Model of an ion on its carrier and first blue sideband with a Stark term: bounds on ⟨a†a⟩

A doublet (σz = ±1, σ₊ = σ₋† = |↑⟩⟨↓|) couples to an untruncated oscillator a. In units of a's quantum,
H = a†a + 0.5σz − 0.25σz a†a + 1.5(σ₊ + σ₋) + 0.2(a†σ₊ + aσ₋).
Enclose ⟨a†a⟩ in the lowest of the states that H connects to |0,↑⟩ (no quanta).

Bounds are rounded outwards (lower ones down, upper ones up), and pivots are rounded down. Widths come from the printed numbers.

aσ₋ annihilates |0,↑⟩, and σ₋ and a†σ₊ alternately generate |0,↑⟩, |0,↓⟩, |1,↑⟩, |1,↓⟩, |2,↑⟩, …. In this chain d(n) = ⟨n|H|n⟩ and β(n) = ⟨n−1|H|n⟩², counting sites from 0.
|j,↑⟩: d(2j) = j + 0.5 − 0.25j = 0.75j + 0.5, β(2j) = 0.04j.
|j,↓⟩: d(2j+1) = j − 0.5 + 0.25j = 1.25j − 0.5, β(2j+1) = 2.25.
Thus d = 0.5, −0.5, 1.25, 0.75, 2, 2, 2.75, 3.25, … and β = 0, 2.25, 0.04, 2.25, 0.08, 2.25, 0.12, 2.25, ….

The lowest state is a trial state for H + εa†a, whose lowest level therefore obeys E(ε) ≤ E(0) + ε⟨a†a⟩. So E(0) is needed from above, and E(±ε) from below. The state ψ = (36, −50, 5, −3) has Σψ² = 3830 and Σdψ² = 648 − 1250 + 31.25 + 6.75 = −564, and the links subtract 2(1800√2.25 + 250√0.04 + 15√2.25) ≥ 5545, so ⟨H⟩ ≤ (−564 − 5545)/3830 ≤ −1.595. Its own value of a†a, (25 + 9)/3830 ≈ 0.00888, is no bound.

For ε = 0.05, d(2j) = 0.8j + 0.5 and d(2j+1) = 1.3j − 0.5. For any weight q > 0, a link can lower the energy by at most qψ(n)² + (β/q)ψ(n−1)², by a completed square. So H ≥ diag R, with R(n) = d(n) − q(n) − β(n+1)/q(n+1) and q(0) = 0. The weights q(2j) = 0.64j and q(2j+1) = 2 give
R(2j) = 0.8j + 0.5 − 0.64j − 1.125 = 0.16j − 0.625,
R(2j+1) = 1.3j − 0.5 − 2 − 0.0625 = 1.3j − 2.5625.
Beyond site 3, R(n) ≥ R(4) = −0.305 ≥ x = −1.5949, so there the pivots of H − x, eliminated inwards by p(n) = d(n) − x − β(n+1)/p(n+1), are at least q(n). From q(4) = 1.28, rounding down:
p(3): 2.3949 − 0.08/1.28 → 2.3324
p(2): 2.8949 − 2.25/2.3324 → 1.9302
p(1): 1.0949 − 0.04/1.9302 → 1.0741
p(0): 2.0949 − 2.25/1.0741 → 0.0001
All are positive, so E(0.05) ≥ −1.5949.

For ε = −0.05, d(2j) = 0.7j + 0.5 and d(2j+1) = 1.2j − 0.5. The same q gives R(2j) = 0.06j − 0.625 and R(2j+1) = 1.2j − 2.5625. Beyond site 3, R(n) ≥ R(4) = −0.505 ≥ x = −1.596, and from q(4) = 1.28:
p(3): 2.296 − 0.08/1.28 → 2.2335
p(2): 2.796 − 2.25/2.2335 → 1.7886
p(1): 1.096 − 0.04/1.7886 → 1.0736
p(0): 2.096 − 2.25/1.0736 → 0.0002
So E(−0.05) ≥ −1.596.

Hence ⟨a†a⟩ ≥ (−1.5949 + 1.595)/0.05 = 0.002 and ⟨a†a⟩ ≤ (−1.595 + 1.596)/0.05 = 0.02. With more digits in the energies, and ⟨a†a⟩ ≈ 0.0106 as the scale:
last site kept | ε | lower | upper | width/⟨a†a⟩
1 | ±0.1 | −0.42 | 0.42 | 79
1 | ±0.01 | −4.15 | 4.15 | 783
1 | ±0.001 | −41.5 | 41.5 | 7830
3 | ±0.1 | 0.0079 | 0.0139 | 0.57
3 | ±0.01 | −0.009 | 0.031 | 3.8
3 | ±0.001 | −0.19 | 0.21 | 38
7 | ±0.1 | 0.0097 | 0.0117 | 0.19
7 | ±0.01 | 0.01053 | 0.01073 | 0.019
7 | ±0.001 | 0.010619 | 0.010640 | 0.0020

The curvature −E″(0) ≈ 0.019 adds about 0.019|ε| to the width at small ε, while errors in the energies are divided by |ε|. From the row with last site 7 and ε = ±0.001, 0.010619 ≤ ⟨a†a⟩ ≤ 0.010640.